Density-matrix bounds for PNP⁻ as P1–N–P2 bends, (8e, 8o)

The model geometry is linear, with these bond lengths in Å: each P–N 1.58. From there the angle P1–N–P2 is set to θ = 90°, 105°, 120°, 135°, 150°, 165° and 180°. At each point H is the Coulomb Hamiltonian of 8 electrons in the 8 natural orbitals of a ¹A₁ CASSCF/cc-pVDZ solution, with 15 inner orbitals (6 a₁, 2 a₂, 1 b₁, 6 b₂) kept full. This finite model is defined by its integrals in double precision, and its lower bounds say nothing about the continuum.

Orbitals at 165° (C2v labels; main atomic weights):
1 (a₁): σ(P–N); N 2s 64%, P 3p 33%
2 (b₂): σ(P–N); N 2p 63%, P 3p 36%
3 (b₁): π(P–N); N 2p 63%, P 3p 36%
4 (a₁): in-plane π(P–N); N 2p 63%, P 3p 35%
5 (a₁): in-plane π*(P–N); P 3p 54%, N 2p 33%, non-valence 13%
6 (b₁): π*(P–N); P 3p 54%, N 2p 34%, non-valence 12%
7 (b₂): σ*(P–N); P 3p 50%, N 2p 31%
8 (a₁): σ*(P–N); P 3p 54%, N 2s 26%, non-valence 13%

E(θ) is H's lowest singlet eigenvalue, in millihartree (mEh) from −735.850 hartree. The correlation energy will mean its depth below the restricted Hartree–Fock solution of H that is reached from Φ, the closed-shell determinant of these orbitals with most weight in that state. How do the lower bounds hold up along this path, and do MP2 or coupled cluster fall below them?

Energy bounds are rounded outwards (lower ones down, upper ones up), and MP2, CCSD and CCSD(T) energies towards E. The bounds' gaps, and the percentages that follow, come from the printed numbers.

⟨H⟩ is linear in the one- and two-electron density matrices (the moments), so its minimum under conditions that every state obeys is a lower bound, here certified in interval arithmetic. The minimizing moments are called the optimum. With annihilators a, occupations n = a†a and their total N, ⟨B†B⟩ ≥ 0 for any linear combination B of monomials aa (D), a†a† (Q) or a†a (G). For aaa (T1) or a†aa (T2), the three-electron terms cancel in ⟨B†B + BB†⟩ ≥ 0. The moments are spin-invariant, and obey the sum rules ⟨X(N − 8)⟩ = ⟨XS_z⟩ = 0 for X = 1 or a†a.

Full CI gives the trial state Ψ (¹A₁), which is numerically exact, so the gaps below are the lower bounds' own slack.
θ | natural occupations | weight of Φ | correlation energy | E ≤
90° | 1.98 1.97 1.95 1.95 0.05 0.05 0.03 0.02 | 0.93 | 141 | 217.346
105° | 1.98 1.97 1.95 1.95 0.05 0.05 0.03 0.02 | 0.93 | 137 | 64.401
120° | 1.98 1.97 1.96 1.95 0.05 0.05 0.02 0.02 | 0.94 | 135 | −27.874
135° | 1.98 1.98 1.96 1.95 0.05 0.04 0.02 0.02 | 0.94 | 134 | −83.222
150° | 1.98 1.98 1.96 1.96 0.05 0.04 0.02 0.02 | 0.94 | 134 | −115.974
165° | 1.98 1.98 1.96 1.96 0.04 0.04 0.02 0.02 | 0.94 | 134 | −133.502
180° | 1.98 1.98 1.96 1.96 0.04 0.04 0.02 0.02 | 0.94 | 134 | −139.049

Lower bounds, with each gap as a share of the correlation energy:
θ | DQ | DQG | DQG+T1 | DQG+T1+T2
90° | −798 (720%) | 204.62 (9.0%) | 212.12 (3.7%) | 216.653 (0.49%)
105° | −921 (719%) | 52.16 (8.9%) | 59.44 (3.6%) | 63.754 (0.47%)
120° | −1000 (720%) | −39.83 (8.9%) | −32.72 (3.6%) | −28.498 (0.46%)
135° | −1052 (723%) | −94.98 (8.8%) | −88.04 (3.6%) | −83.838 (0.46%)
150° | −1084 (722%) | −127.58 (8.7%) | −120.78 (3.6%) | −116.587 (0.46%)
165° | −1102 (723%) | −145.02 (8.6%) | −138.31 (3.6%) | −134.114 (0.46%)
180° | −1108 (723%) | −150.53 (8.6%) | −143.86 (3.6%) | −139.661 (0.46%)
mean seconds | 0.06 | 0.1 | 0.3 | 1.7

Next is the DQG optimum, uncertified. An eigenvalue is the least value of a condition's mean square over B with coefficients of norm 1 (– if above −10⁻⁵).
θ | DQG gap | largest difference from Ψ's occupations | T1 eigenvalue | T2 eigenvalue | gap closed by T1
90° | 12.726 | 0.0090 | −0.0090 | −0.013 | 59%
105° | 12.241 | 0.0078 | −0.0085 | −0.012 | 59%
120° | 11.956 | 0.0072 | −0.0081 | −0.011 | 59%
135° | 11.758 | 0.0068 | −0.0080 | −0.010 | 59%
150° | 11.606 | 0.0065 | −0.0079 | −0.010 | 59%
165° | 11.518 | 0.0063 | −0.0080 | −0.0098 | 58%
180° | 11.481 | 0.0063 | −0.0080 | −0.0097 | 58%

At 90°, where the DQG gap is largest in mEh, Ψ has the leading weights |22220000⟩ 0.930, |22202000⟩ 0.013, |22111100⟩ 0.013 (digits are occupations of that point's natural orbitals, in order). The DQG optimum violates T2, for example on orbitals 3 [π(P–N)], 4 [in-plane π(P–N)], 5 [in-plane π*(P–N)] and 6 [π*(P–N)]. Take B₁ = a†₆↓a₅↓a₅↑ and B₂ = a†₃↓a₅↓a₄↑ (braces are anticommutators).
rounded mean of | Ψ | DQG
{B₁†, B₁} = n₅↑n₅↓(1−n₆↓) + (1−n₅↑)(1−n₅↓)n₆↓ = n₆↓ + n₅↑n₅↓ − n₅↑n₆↓ − n₅↓n₆↓ | 0.0309 | 0.0309
{B₂†, B₂} = (1−n₃↓)n₄↑n₅↓ + n₃↓(1−n₄↑)(1−n₅↓) | 0.0094 | 0.0038
{B₁†, B₂} = [n₅↓ + (1−n₅↓)]a†₃↓a†₅↑a₆↓a₄↑ = a†₃↓a†₅↑a₆↓a₄↑ | 0.0132 | 0.0138
In the last column the cross term's size exceeds the Cauchy–Schwarz limit √(0.0309×0.0038) = 0.0108. For B = B₁ − 2B₂, ⟨B†B + BB†⟩ = 0.0309 + 4×0.0038 − 4×0.0138 = −0.0091, against 0.0157 in Ψ. Alone, this 2×2 block gives E ≥ 204.67, closing 0.4% of the gap.

That optimum also violates T1, for example on orbitals 4 [in-plane π(P–N)], 5 [in-plane π*(P–N)] and 6 [π*(P–N)]. Take B₁ = a₆↑a₅↑a₄↓ and B₂ = a₆↓a₅↑a₄↑.
rounded mean of | Ψ | DQG
{B₁†, B₁} = n₄↓n₅↑n₆↑ + (1−n₄↓)(1−n₅↑)(1−n₆↑) = 1 − n₄↓ − n₅↑ − n₆↑ + n₄↓n₅↑ + n₄↓n₆↑ + n₅↑n₆↑ | 0.0085 | 0.0035
{B₂†, B₂} = n₄↑n₅↑n₆↓ + (1−n₄↑)(1−n₅↑)(1−n₆↓) | 0.0021 | 0.0007
{B₁†, B₂} = [n₅↑ + (1−n₅↑)]a†₄↓a†₆↑a₆↓a₄↑ = a†₄↓a†₆↑a₆↓a₄↑ | 0.0020 | 0.0048
In the last column the cross term's size exceeds the Cauchy–Schwarz limit √(0.0035×0.0007) = 0.0016. For B = B₁ − B₂, ⟨B†B + BB†⟩ = 0.0035 + 0.0007 − 2×0.0048 = −0.0054, against 0.0066 in Ψ. Alone, this 2×2 block gives E ≥ 204.66, closing 0.3% of the gap.

At 165°, Ψ has the leading weights |22220000⟩ 0.937, |22111100⟩ 0.011, |22202000⟩ 0.0085. The DQG optimum violates T2, for example on orbitals 1, 2 [σ(P–N)] and 7, 8 [σ*(P–N)]. Take B₁ = a†₁↓a₈↑a₂↑ and B₂ = a†₁↓a₇↑a₁↑.
rounded mean of | Ψ | DQG
{B₁†, B₁} = (1−n₁↓)n₂↑n₈↑ + n₁↓(1−n₂↑)(1−n₈↑) = n₁↓ − n₁↓n₂↑ − n₁↓n₈↑ + n₂↑n₈↑ | 0.0112 | 0.0077
{B₂†, B₂} = n₁↑(1−n₁↓)n₇↑ + (1−n₁↑)n₁↓(1−n₇↑) | 0.0079 | 0.0041
{B₁†, B₂} = [(1−n₁↓) + n₁↓]a†₂↑a†₈↑a₇↑a₁↑ = a†₂↑a†₈↑a₇↑a₁↑ | 0.0080 | 0.0078
In the last column the cross term's size exceeds the Cauchy–Schwarz limit √(0.0077×0.0041) = 0.0056. For B = B₁ − B₂, ⟨B†B + BB†⟩ = 0.0077 + 0.0041 − 2×0.0078 = −0.0038, against 0.0031 in Ψ. Alone, this 2×2 block gives E ≥ −144.72, closing 2.6% of the gap.

That optimum also violates T1, for example on orbitals 1 [σ(P–N)], 3 [π(P–N)] and 6 [π*(P–N)]. Take B₁ = a₃↑a₁↓a₁↑ and B₂ = a₆↓a₆↑a₃↑.
rounded mean of | Ψ | DQG
{B₁†, B₁} = n₁↑n₁↓n₃↑ + (1−n₁↑)(1−n₁↓)(1−n₃↑) = 1 − n₁↑ − n₁↓ − n₃↑ + n₁↑n₁↓ + n₁↑n₃↑ + n₁↓n₃↑ | 0.9644 | 0.9684
{B₂†, B₂} = n₃↑n₆↑n₆↓ + (1−n₃↑)(1−n₆↑)(1−n₆↓) | 0.0013 | 0.0013
{B₁†, B₂} = [n₃↑ + (1−n₃↑)]a†₁↑a†₁↓a₆↓a₆↑ = a†₁↑a†₁↓a₆↓a₆↑ | −0.0262 | −0.0570
In the last column the cross term's size exceeds the Cauchy–Schwarz limit √(0.9684×0.0013) = 0.0355. For B = B₁ + 12B₂, ⟨B†B + BB†⟩ = 0.9684 + 144×0.0013 − 24×0.0570 = −0.2124, against 0.5228 in Ψ. Alone, this 2×2 block gives E ≥ −145.00, closing 0.2% of the gap.

At 180°, Ψ has the leading weights |22220000⟩ 0.937, |22111100⟩ 0.012, |22022000⟩ 0.0083. The DQG optimum violates T2, for example on orbitals 1, 2 [σ(P–N)] and 7, 8 [σ*(P–N)]. Take B₁ = a†₁↓a₈↑a₂↑ and B₂ = a†₁↓a₇↑a₁↑.
rounded mean of | Ψ | DQG
{B₁†, B₁} = (1−n₁↓)n₂↑n₈↑ + n₁↓(1−n₂↑)(1−n₈↑) = n₁↓ − n₁↓n₂↑ − n₁↓n₈↑ + n₂↑n₈↑ | 0.0111 | 0.0075
{B₂†, B₂} = n₁↑(1−n₁↓)n₇↑ + (1−n₁↑)n₁↓(1−n₇↑) | 0.0080 | 0.0040
{B₁†, B₂} = [(1−n₁↓) + n₁↓]a†₂↑a†₈↑a₇↑a₁↑ = a†₂↑a†₈↑a₇↑a₁↑ | 0.0081 | 0.0078
In the last column the cross term's size exceeds the Cauchy–Schwarz limit √(0.0075×0.0040) = 0.0055. For B = B₁ − B₂, ⟨B†B + BB†⟩ = 0.0075 + 0.0040 − 2×0.0078 = −0.0041, against 0.0029 in Ψ. Alone, this 2×2 block, the better of two tried, gives E ≥ −150.20, closing 2.9% of the gap.

MP2, CCSD (iterated from the CISD amplitudes) and CCSD(T) are floating-point values for the same H, on the restricted Hartree–Fock solution that Φ relaxes to. A value below a lower bound is marked with the first rung that shows it. Unmarked values lie above E.
θ | HOMO–LUMO gap (hartree) | MP2 | CCSD | CCSD(T)
90° | 0.71 | 211.2 < DQG+T1 | 219.4 | 218.84
105° | 0.75 | 58.2 < DQG+T1 | 66.29 | 65.80
120° | 0.77 | −34.2 < DQG+T1 | −26.10 | −26.53
135° | 0.79 | −89.8 < DQG+T1 | −81.50 | −81.89
150° | 0.80 | −122.7 < DQG+T1 | −114.28 | −114.66
165° | 0.81 | −140.3 < DQG+T1 | −131.82 | −132.19
180° | 0.81 | −145.9 < DQG+T1 | −137.37 | −137.74
MP2 is below this H's exact energy at 90°, 105°, 120°, 135°, 150°, 165° and 180°, at 180° by at least −139.661 − (−145.9) = 6.239 mEh (4.7% of the correlation energy).

One point's lower bound and another's upper bound enclose E(90°) − E(180°), which the trial energies put at 356.395.
conditions | at least | at most | width over that
DQG | 204.62 − (−139.049) = 343.669 | 217.346 − (−150.53) = 367.876 | 6.8%
DQG+T1 | 212.12 − (−139.049) = 351.169 | 217.346 − (−143.86) = 361.206 | 2.8%
DQG+T1+T2 | 216.653 − (−139.049) = 355.702 | 217.346 − (−139.661) = 357.007 | 0.37%
DQG+T1 proves that 180° is the lowest of these points in this orbital space, whereas DQG cannot rule out 165°.